²⁷Al in the d5/2–s1/2 shell model with a Gaussian force, spin 5/2

²⁷Al is modelled as five protons and six neutrons outside an inert ¹⁶O core, in the finite basis of the orbits 0d5/2 and 1s1/2 at ε = 0 and 0.9 MeV. They interact only through the force v exp(−r₁₂²/b²), for oscillator orbitals of length b, with v = −36, −24, 12 and 60 MeV in triplet-even, singlet-even, triplet-odd and singlet-odd states. Bound E, the lowest of the 41 levels with spin I = 5/2.

Bounds are rounded outwards (lower ones down, upper ones up). Gaps come from the printed numbers.

Diagonal elements of the interaction V, in MeV:
d5/2–d5/2, J = 0…5: −1.64, 0.65, −0.30, −0.67, −0.03, −2.82
d5/2–s1/2, J = 2, 3: 0.56, −2.78 (T = 0) and −0.89, 0.56 (T = 1)
s1/2–s1/2, J = 0, 1: −1.95, −2.93
Between J = 0 pairs in d5/2, s1/2, V ≈ [−1.64, −0.64; −0.64, −1.95].

Average over all determinants of protons (d5/2)⁵, neutrons (d5/2)⁶. Pair counts times means of the unrounded V, isospin 0 then 1, are 17.5·(−1.6080) + 37.5·(−0.2292) for d5/2–d5/2. With Σε = 0, this centroid, taken without regard to spin, is −36.74.

H is the sum over 55 pairs of V + (ε₁ + ε₂)/10, whose lowest eigenvalues, with their (J, T), are at least −3.105 (3, 0), −2.873 (1, 0), −2.823 (5, 0) and −2.353 (0, 1). So E ≥ 55·(−3.105) ≥ −170.78. By Sasaki's bound one pair state holds at most (11 − 1)/2 = 5 pairs, so filling the multiplets gives E ≥ 35·(−3.105) + 15·(−2.873) + 5·(−2.823) ≥ −165.89.

Minimizing ⟨H⟩ over two-body density matrices that obey necessary conditions gives a lower bound. Coupled to good angular momentum, the matrix has 16 entries, with ⟨I²⟩ = 35/4 (which fixes the spin only on average) and ⟨T²⟩ ≥ 3/4. D, Q and G require ⟨O†O⟩ ≥ 0 for O = aa, a†a† and a†a, and T1 and T2 require ⟨O†O + OO†⟩ ≥ 0 for a†a†a† and a†a†a, in blocks labelled by the rank and isospin of O. Where a row's optimum clearly violates a block not yet imposed, one is named.
conditions | blocks, largest size | E ≥ | gap | violated eigenvalue | time
D | 8, 2 | −137.19 | 2252% | G(1, 0): −11 | 10 ms
DQ | 16, 2 | −52.44 | 268% | G(1, 0): −0.63 | 20 ms
DG | 20, 3 | −47.14 | 144% | Q(3, 0): −0.29 | 20 ms
DQG | 28, 3 | −45.40 | 103% | T2(3/2, 1/2): −0.17 | 30 ms
+T1 | 40, 6 | −45.40 | 103% | T2(3/2, 1/2): −0.17 | 50 ms
+T2 | 55, 18 | −42.56 | 36% | – | 0.1 s
From above, diagonalization (150 states, 30 ms) gives −41.01. So −42.56 ≤ E ≤ −41.01 MeV, with the lower bound from the +T2 row, whose own certificate isn't printed. Gaps to that upper bound are shares of 4.27 MeV, the trial state's gain below the centroid.

In the trial state, the DQG certificate's squares make up its gap of 4.39 MeV (G 91%, Q 9%). Of its 12 G blocks, these matter most. Listed, from unrounded values, are the lowest eigenvalue at the DQ optimum, the MeV lost if the block is dropped, its squares' value in the trial state, and the main transitions in its leading square.
block | eigenvalue | loss | value | transitions
(1, 1) | −0.37 | 0.41 | 1.85 | 51% s1/2→s1/2, 49% d5/2→d5/2
(3, 0) | −0.50 | 0.22 | 0.38 | 49% d5/2→s1/2, 29% s1/2→d5/2, 22% d5/2→d5/2
(3, 1) | 0.01 | 0.11 | 1.40 | 54% d5/2→d5/2, 31% d5/2→s1/2, 15% s1/2→d5/2
(1, 0) | −0.63 | 0.065 | 0.12 | 56% s1/2→s1/2, 44% d5/2→d5/2
(5, 0) | −0.37 | 0.022 | 0.24 | 100% d5/2→d5/2

The orbits' occupations (uncertified), and the number of pairs in the fullest J = 0 isotriplet:
optimum | d5/2 | s1/2 | pairs
DQ | 7.83 | 3.17 | 7.17
DQG | 7.89 | 3.11 | 3.33
+T1 | 7.89 | 3.11 | 3.33
+T2 | 7.61 | 3.39 | 2.84
diagonalization | 7.69 | 3.31 | 2.57

With ⟨H⟩ ≤ −41.01 added, the last rung proves that the lowest state has, on average, 7.01 to 9.81 nucleons in d5/2 and 1.19 to 3.99 in s1/2. So d5/2 holds at least 1.19 fewer than the 11 of simple filling.